Weighted cluster bounds for the t–J model on the Shastry–Sutherland lattice at n = 3/4

Spin-½ electrons move on an infinite two-dimensional lattice with sites A, B, C and D in each cell, and the operators c are projected so that no site is doubly occupied. Each cell's bonds, with the far end's cell offset in brackets, are of two types:
  α (sides): A–B, A–C, B–D, C–D, B–A(1,0), D–C(1,0), C–A(0,1), D–B(0,1), with t = 1, J = 2
  β (dimers): A–D, B–C(1,−1), with t = 1.4, J = 3.92
Each site has five bonds.

  H = Σ_bonds [−t T_ij + J(S_i·S_j − (1/4) n_i n_j)],

with T_ij = Σ_σ (c†_iσ c_jσ + h.c.), n_i = n_i↑ + n_i↓ and S_i the spin at i. There are n = 3/4 electrons per site, or 3 per cell, and e is the ground-state energy per site. How well do clusters of 2 to 10 sites bound e from below?

Bounds are rounded outwards (lower ones down, upper ones up), and a tiny safety margin can shift even round values. Unless stated otherwise, gaps and percentages come from the printed numbers.

Single bonds. Sharing each site's terms equally among its bonds writes H − μ Σ n_i, with μ = −5, as a sum of two-site operators h.
  α, 8 per cell: h = −T_12 + 2 S_1·S_2 − 0.5 n_1 n_2 + (n_1 + n_2). With N = 0 to 2 electrons the lowest levels are 0, 0 and 0.
  β, 2 per cell: h = −1.4 T_12 + 3.92 S_1·S_2 − 0.98 n_1 n_2 + (n_1 + n_2). The levels are 0, −0.4 and −1.92.
A cell has ⟨Σ n_i⟩ = 3, so e ≥ [8 × (0) + 2 × (−1.92) − 5 × 3]/4 = −4.7100.

Upper bounds come from trial states. Uncorrelated sites, filled at random, have energy −1341/1600. A Fermi sea with one fixed spin direction on each site in a tripled cell (a net spin of 0.04 per site, densities that differ by up to 0.40 on equivalent sites) gives e ≤ −1.7149. Separate strips holding 13/15 of the bonds, in matrix-product states of bond dimension 120, give e ≤ −2.4709. A gap is the distance from a lower bound to −2.4709, relative to the energy −1341/1600 + 2.4709 ≈ 1.6328 gained over the uncorrelated sites.

Anderson's clusters. Averaging a ground state over the lattice's symmetries keeps its energy and gives equivalent terms equal means. All sites are equivalent. So if a cluster operator h has the same total coefficient, for each type of term, as one cell of H − μ Σ n_i, then 4e − 3μ = ⟨h⟩, which is at least the lowest level λ of h over all sectors of particle number and Sᶻ. Each bound has its own best μ, and a cluster's means refer to a mixture of the lowest states of h with the right density. The table gives the lower bound on e when each total is shared equally, and when the shares are optimized. Sites are named by position, so B10 is site B of cell (1,0).
row | sites | shape | bonds | largest sector | equal weights | optimized | gap | seconds
(a) | A00 B00 D00 | triangle | 2α 1β | 6 | −3.5939 | −3.5901 | 69% | <0.1
(b) | A00 B00 C00 D00 | two triangles | 4α 1β | 12 | −3.2058 | −3.1961 | 44% | <0.1
(c) | A00 B00 D00 B01 C10 | two triangles | 4α 2β | 30 | −3.3366 | −2.9680 | 30% | 0.1
(d) | A00 B00 C00 D00 B01 | two triangles, one dangling site | 5α 1β | 30 | −3.0793 | −2.9731 | 31% | 0.1
(e) | A00 B00 C00 D00 B01 C10 | three triangles | 6α 2β | 90 | −3.1690 | −2.8003 | 20% | 0.2
(f) | A01 B01 D01 B02 C10 A11 C11 | three triangles, 4-ring | 7α 3β | 210 | −3.0235 | −2.8658 | 24% | 0.9
(g) | B01 C10 A11 B11 C11 D11 B12 | three triangles, one dangling site | 7α 2β | 210 | −3.1116 | −2.7936 | 20% | 0.5
(h) | A01 B01 D01 B02 C10 A11 C11 D11 | four triangles, 4-ring | 8α 4β | 560 | −2.9692 | −2.8593 | 24% | 0.5
(i) | B01 C10 A11 B11 C11 D11 B12 C21 | four triangles | 8α 3β | 560 | −3.1121 | −2.7678 | 18% | 0.7
(j) | A01 B01 C01 D01 B02 C10 A11 C11 D11 | five triangles, 4-ring | 10α 4β | 1680 | −2.9293 | −2.7751 | 19% | 6
(k) | A00 B00 C00 D00 A01 B01 D01 C10 A11 | five triangles, 4-ring | 11α 3β | 1680 | −3.0696 | −2.7651 | 18% | 7
(l) | A01 B01 C01 D01 B02 C10 A11 B11 C11 D11 | six triangles, 4-ring | 12α 4β | 4200 | −2.9846 | −2.7512 | 17% | 9
With equal weights (c), (e), (g), (i), (k) and (l) each lose to some smaller cluster. Optimized, (e) with 6 sites beats every equal-weight row. At equal size, optimized (g) beats (f) and (i) beats (h) despite having fewer bonds.

Number the sites as listed, from 1. Row (a) has bonds α 12 23, β 13. Its optimized weights, at μ = 2.36, round to
  h = −8(T_12 + T_23)/2 − 2.8 T_13 + 16(S_1·S_2 + S_2·S_3)/2 + 7.84 S_1·S_3 − 4(n_1 n_2 + n_2 n_3)/2 − 1.96 n_1 n_3 − 5.6(n_1 + n_3)/2 − 3.84 n_2.
With 0, 1, 2, … electrons the lowest levels are about 0.00, −10.44, −21.440, −21.440. The proved minimum gives e ≥ [−21.4401 + 2.36 × 3]/4 ≥ −3.5901.

Row (c) has bonds α 12 23 34 35, β 13 45. Its optimized weights, at μ = −1.86, round to
  h = 0.26 T_12 − 2.52 T_23 − 5.74(T_34 + T_35)/2 − 3 T_13 + 0.2 T_45 + 0.58 S_1·S_2 + 5.21 S_2·S_3 + 10.21(S_3·S_4 + S_3·S_5)/2 + 6.49 S_1·S_3 + 1.35 S_4·S_5 + 1.03 n_1 n_2 − 2.01 n_2 n_3 − 3.02(n_3 n_4 + n_3 n_5)/2 − 2.78 n_1 n_3 + 0.82 n_4 n_5 + 1.09 n_1 + 0.55 n_2 + 5.14 n_3 + 0.66(n_4 + n_5)/2.
The levels are about 0.00, −3.08, −6.290, −6.300, −6.302, −6.295. The proved minimum gives e ≥ [−6.3018 − 1.86 × 3]/4 ≥ −2.9705. A separate certificate, not shown, has less rounded coefficients, and its own minimum over all particle numbers gives −2.9680.

Row (e) has bonds α 12 13 24 34 45 46, β 14 56. Its optimized weights, at μ = −2.01, round to
  h = 0.49(T_12 + T_13)/2 − 4.32(T_24 + T_34)/2 − 4.17(T_45 + T_46)/2 − 2.82 T_14 + 0.02 T_56 + 1.31(S_1·S_2 + S_1·S_3)/2 + 7.15(S_2·S_4 + S_3·S_4)/2 + 7.54(S_4·S_5 + S_4·S_6)/2 + 6.88 S_1·S_4 + 0.96 S_5·S_6 + 0.64(n_1 n_2 + n_1 n_3)/2 − 2.74(n_2 n_4 + n_3 n_4)/2 − 1.9(n_4 n_5 + n_4 n_6)/2 − 2.82 n_1 n_4 + 0.86 n_5 n_6 + 1.95 n_1 + 1.07(n_2 + n_3)/2 + 5.03 n_4 − 0.01(n_5 + n_6)/2.
The levels are about 0.00, −2.61, −5.177, −5.173, −5.172, −5.173, −5.171. The proved minimum gives e ≥ [−5.1773 − 2.01 × 3]/4 ≥ −2.8019. A separate certificate with less rounded coefficients gives −2.8003.

Row (i) has bonds α 13 23 34 35 46 56 67 68, β 12 36 78. In its certificate, at μ = −1.99, h is the sum over rows of the coefficient times the average of the operators.
operators | equal share | mean at equal shares (uncertified) | optimized coefficient, rounded
T_ij on α bonds, total −8:
  T_13, T_23, T_67, T_68 | 1/2 | 0.29 | −4.76
  T_34, T_35, T_46, T_56 | 1/2 | 0.55 | −3.24
T_ij on β bonds, total −2.8:
  T_12, T_78 | 2/3 | 0.15 | 0.25
  T_36 | 1/3 | 0.41 | −3.05
S_i·S_j on α bonds, total 16:
  S_1·S_3, S_2·S_3, S_6·S_7, S_6·S_8 | 1/2 | −0.05 | 7.86
  S_3·S_4, S_3·S_5, S_4·S_6, S_5·S_6 | 1/2 | −0.11 | 8.14
n_i n_j on α bonds, total −4:
  n_1 n_3, n_2 n_3, n_6 n_7, n_6 n_8 | 1/2 | 0.63 | −2.72
  n_3 n_4, n_3 n_5, n_4 n_6, n_5 n_6 | 1/2 | 0.25 | −1.28
S_i·S_j on β bonds, total 7.84:
  S_1·S_2, S_7·S_8 | 2/3 | −0.64 | 0.49
  S_3·S_6 | 1/3 | −0.20 | 7.35
n_i n_j on β bonds, total −1.96:
  n_1 n_2, n_7 n_8 | 2/3 | 0.85 | 0.02
  n_3 n_6 | 1/3 | 0.47 | −1.98
n_i, total 7.96:
  n_1, n_2, n_7, n_8 | 1/2 | 0.93 | 1.47
  n_3, n_6 | 1/4 | 0.71 | 5.82
  n_4, n_5 | 1/4 | 0.44 | 0.67
The levels are about 0.00, −2.22, −4.70, −4.82, −5.105, −5.094, −5.105, −5.103, −4.71. The proved minimum gives e ≥ [−5.1048 − 1.99 × 3]/4 = −2.7687. A separate certificate with less rounded coefficients gives −2.7678. Equal weights let ⟨n_1⟩ exceed ⟨n_4⟩ by 0.49, and the optimum brings both to about 0.75.

Reweighting (i) gains 0.3443, or 54% of its gap at equal weights. By the unrounded bounds of separate runs, reweighting only S_i·S_j gives 66% of that gain, only n_i gives 34%, only n_i n_j gives 30% and only T_ij gives 17%. Reweighting all but S_i·S_j gives 50%, all but n_i gives 97%, all but n_i n_j gives 99% and all but T_ij gives 94%.

The gap 0.2969 of (i) splits among the terms of H by the difference of their uncertified means:
term | coefficient per site | mean in the bound | in the best trial state | part of the gap
T_ij on α bonds | −2 | 0.33820 | 0.24539 | 0.186
T_ij on β bonds | −0.7 | 0.40494 | 0.35965 | 0.032
S_i·S_j on α bonds | 4 | −0.09378 | −0.05423 | 0.158
n_i n_j on α bonds | −1 | 0.53357 | 0.54045 | −0.007
S_i·S_j on β bonds | 1.96 | −0.32435 | −0.35727 | −0.065
n_i n_j on β bonds | −0.49 | 0.53760 | 0.55271 | −0.007

Result: −2.7512 ≤ e ≤ −2.4709, a gap of 17%. The lower bound comes from row (l), by a separate certificate that is not shown. The best mean-field energy found, −1.7149, is too high by 0.7560 to 1.0363.